Deep tunnelling of CD₃ in 3-methylfuran

The CD₃ group of 3-methylfuran (SMILES Cc1ccoc1) turns about its C–C bond. In cm⁻¹, on 2π-periodic functions,

H = −2.96 d²/dφ² + V, V = 336(1 − cos 3φ)/2 − 5(1 − cos 6φ)/2.

V was fitted to MP2/def2-TZVP energies along a relaxed scan, and F = 2.96 comes from the reduced moment of inertia; the rounded numbers define H.

The ground state, of energy E₀, has period 2π/3. The lowest level whose state gains a phase exp(2πi/3) over that angle lies higher by δ. Bound δ without subtracting two energies. All claims are about this model, not about experiment.

Bounds on E₀, δ and the integrals M and R are rounded outwards (lower ones down, upper ones up), but the tabulated q± and ψ± to the nearest. Ratios, percentages and bounds on δ come from the printed numbers.

Put θ = 3φ, let ψ be the ground state, and write M = ∫ψ² dθ and R = ∫ψ⁻² dθ over one period. Write the other state as fψ, with f(θ + 2π) = exp(2πi/3)f(θ). Then δ = min 26.64∫ψ²|f′|²/∫ψ²|f|². Over any period f changes by √3|f|, so by Cauchy–Schwarz 3|f|² ≤ R∫ψ²|f′|², and δ ≥ 79.92/(MR). Since 4·5 < 336, V rises all the way from θ = 0 to π, and ψ falls. Now try f = 1 + (exp(2πi/3) − 1)t, with t(θ) = R⁻¹∫₀^θ ψ⁻². It has |f|² = 1 − 3t(1 − t), and ψ²t ≤ θ/R up to π, so ∫ψ²|f|² ≥ M − 3π²/R and δ ≤ 79.92/(MR − 3π²).

A rough E₀ is enough. With c = cos θ, exp(1.6c) has local energy 94.8016 − 125.376c + 73.1984c² ≥ 41.1, which is Barta's lower bound. The state cos^6(θ/2) has ⟨c⟩ = 6/7 and energy 26.64·6²/44 + 336/14 − 5·13/(7·8) ≈ 21.80 + 24.00 − 1.16. So 41.1 ≤ E₀ ≤ 44.7.

Start at the barrier top with ψ = 1, ψ′ = 0, and follow ψ″ = qψ, q = (V − E₀)/26.64, into the well. By Sturm's comparison a larger q makes ψ larger. On 6 steps of 30°, use q₊ = (max V − 41.1)/26.64 or q₋ = (min V − 44.7)/26.64, with values of ψ± at each step's end:

θ | V | q₋ | q₊ | ψ₋ | ψ₊
180° to 150° | 336.0 to 312.2 | 10.04 | 11.07 | 2.72 | 2.94
150° to 120° | 312.2 to 248.3 | 7.641 | 10.18 | 11.9 | 15.5
120° to 90° | 248.3 to 163.0 | 4.441 | 7.776 | 41.1 | 71.2
90° to 60° | 163.0 to 80.3 | 1.334 | 4.576 | 98.4 | 249
60° to 30° | 80.3 to 21.3 | −0.8800 | 1.470 | 155 | 607
30° to 0° | 21.3 to 0.0 | −1.678 | −0.7448 | held | 985

The first entries are cosh(3.169π/6) and cosh(3.327π/6). ψ₋ is held constant from the step on which it would turn down, since the true ψ keeps rising. Integrating exactly, M ≤ 2∫ψ₊² ≤ 917000 and R ≤ 2∫ψ₋⁻² ≤ 0.635, which already proves δ ≥ 0.000137 cm⁻¹. The table refines the steps, and its starred rows use 44.431 ≤ E₀ ≤ 44.433, from 9 plane waves and a Schur complement.

steps | M | R | δ | upper/lower | time
6 | [48900, 917000] | [0.601, 0.635] | [0.000137, 0.00273] | 20 | 1 ms
20 | [145000, 387000] | [0.6037, 0.6127] | [0.000337, 0.000914] | 2.7 | 2 ms
100 | [204000, 282000] | [0.6050, 0.6098] | [0.000464, 0.000648] | 1.40 | 7 ms
500 | [217000, 264000] | [0.6053, 0.6094] | [0.000496, 0.000609] | 1.23 | 40 ms
2500 | [220000, 261000] | [0.6054, 0.6094] | [0.000502, 0.000601] | 1.20 | 200 ms
2500* | [223400, 225000] | [0.608977, 0.609017] | [0.0005832, 0.0005876] | 1.0075 | 200 ms
20000* | [224110, 224330] | [0.6089934, 0.6090003] | [0.00058499, 0.00058571] | 1.0012 | 1.4 s

At 2500 steps the rough E₀ accounts for 96% of ln(upper/lower). In the end E₀ is known to 0.002 cm⁻¹ and δ to 7.2×10⁻⁷, or 0.12% of itself; subtraction would need both levels to 9 digits (uncertified, it gives 0.00058529). Half a tunnelling period of the CD₃ group in 3-methylfuran is about 2.9×10⁻⁸ s. Mathieu's deep-well formula 159.84·√(2/π)·s^(3/4)·exp(−4√s), with s = 336/26.64 ≈ 12.6126 and the term −5(1 − cos 6φ)/2 ignored, gives 0.000578, or 0.988 times the lower bound.

Gaps and ratios use the printed bounds unless stated. Intermediate decimals and uncertified values are each rounded from full precision. The final bounds are the row with 20000 steps, and the worked staircase is the first row.